The hyperfine ground state of an organic radical with 21 nuclei

A spin 1/2, S₁, has H = Σ A S₁·I (model values, MHz) with 3 × ¹⁴N (I = 1, A = 6), 6 × ¹H (I = 1/2, A = 5), 2 × ¹⁹F (I = 1/2, A = 4), 2 × ¹H (I = 1/2, A = −3), 4 × ²H (I = 1, A = −24) and 4 × ¹⁴N (I = 1, A = −50). Bound the lowest energy E₀.

Bounds are rounded outwards (lower ones down, upper ones up), term by term in the sums for δ. Errors come from the printed bounds.

E₀ is at least the sum of the minima of H's parts, and for spins a ≤ b a dot product lies between −a(b+1) and ab. Nucleus by nucleus, E₀ ≥ −3×6×(1/2)×(1 + 1) − 6×5×(1/2)×(1/2 + 1) − 2×4×(1/2)×(1/2 + 1) − 2×3×(1/2)×(1/2) − 4×24×(1/2)×1 − 4×50×(1/2)×1 = −196.

Call the groups' total spins S₂ to S₇. A star of bonds has no sign problem, so by Perron–Frobenius the ground state has each at its largest size, K = 3×1 = 3 for S₂, 6×1/2 = 3 for S₃, 2×1/2 = 1 for S₄, 2×1/2 = 1 for S₅, 4×1 = 4 for S₆ and 4×1 = 4 for S₇. Lieb–Mattis gives its total spin, S = |3 + 3 + 1 − 1 − 4 − 4 − 1/2| = 5/2. The collinear state gives E₀ ≤ −(1/2)×(6×3 + 5×3 + 4×1 + 3×1 + 24×4 + 50×4) = −168, and group by group E₀ ≥ −6×(1/2)×(3 + 1) − 5×(1/2)×(3 + 1) − 4×(1/2)×(1 + 1) − 3×(1/2)×1 − 24×(1/2)×4 − 50×(1/2)×4 = −175.5.

Slice the couplings into nested layers, each with one coupling to a sum of spins S(…):
  S₁·S₂ ≥ −1×(1/2)×(3 + 1) = −2
  S₁·S(2,3) ≥ −1×(1/2)×(6 + 1) = −3.5
  4 S₁·S(2,3,4) ≥ −4×(1/2)×(7 + 1) = −16
  −3 S₁·S₅ ≥ −3×(1/2)×1 = −1.5
  −24 S₁·S₆ ≥ −24×(1/2)×4 = −48
  −50 S₁·S₇ ≥ −50×(1/2)×4 = −100
So E₀ ≥ −171.

The negative couplings give at least −149.5, and the positive ones can be treated better. For spin 1/2 and A > 0 the ground state has every group up and the central spin down, mixed with single flip-flops. Its energy is −ΣAK/2 − δ, where the secular equation reads δ = Σ A²K/(2ΣAK + 2δ − A). Here 2ΣAK = 74 and A²K = 6²×3 = 108, 5²×3 = 75, 4²×1 = 16. The right side falls with δ, so upper and lower bounds alternate, starting from half the largest A:
  δ ≤ 3 gives δ ≥ 108/74 + 75/75 + 16/76 ≥ 1.459 + 1 + 0.21 = 2.669
  δ ≥ 2.669 gives δ ≤ 108/73.338 + 75/74.338 + 16/75.338 ≤ 1.473 + 1.009 + 0.213 = 2.695
So E₀ ≥ −149.5 − (74/4 + 2.695) = −170.695.

From above, couple spins of sizes a and b to c (a ⊗ b → c), step by step. In a coupled state Sᵢ acts as gᵢS(X) (projection theorem), with g = 1 at first. Joining X to Y adds the energy G times the product S(X)·S(Y), where G = Σ A gᵢgⱼ over the bonds between them:
  Align S(1,5,6,7) to 19/2: g = 1/19 for spin 1/2, 2/19 for spin 1 and 8/19 for spin 4, inner bonds −3×0.5 − 24×2 − 50×2 = −149.5.
  Align S(2,3,4) to 7: g = 1/7 for spin 1 and 3/7 for spin 3.
  S(1,5,6,7) with S(2,3,4), 19/2 ⊗ 7 → 5/2: product (8.75 − 99.75 − 56)/2 = −73.5, G = 6×(1/19)×(3/7) + 5×(1/19)×(3/7) + 4×(1/19)×(1/7) = 37/133, energy −777/38.
So E₀ ≤ −149.5 − 777/38 = −3229/19, with S = 5/2.

Diagonalizing 5092 states certifies −170.088 ≤ E₀ ≤ −170.087 MHz. Measured from the upper end, and relative to the 2.087 that it gains below the collinear state, the errors are 1242% for nuclei, 259% for groups, 44% for layers, 29% for δ and 6.7% for the coupled state. At total Sᶻ = 5/2, ⟨Sᶻ⟩ ≈ 0.377 for S₁, −2.115 for S₂, −2.119 for S₃, −0.708 for S₄, 0.886 for S₅, 3.113 for S₆ and 3.066 for S₇.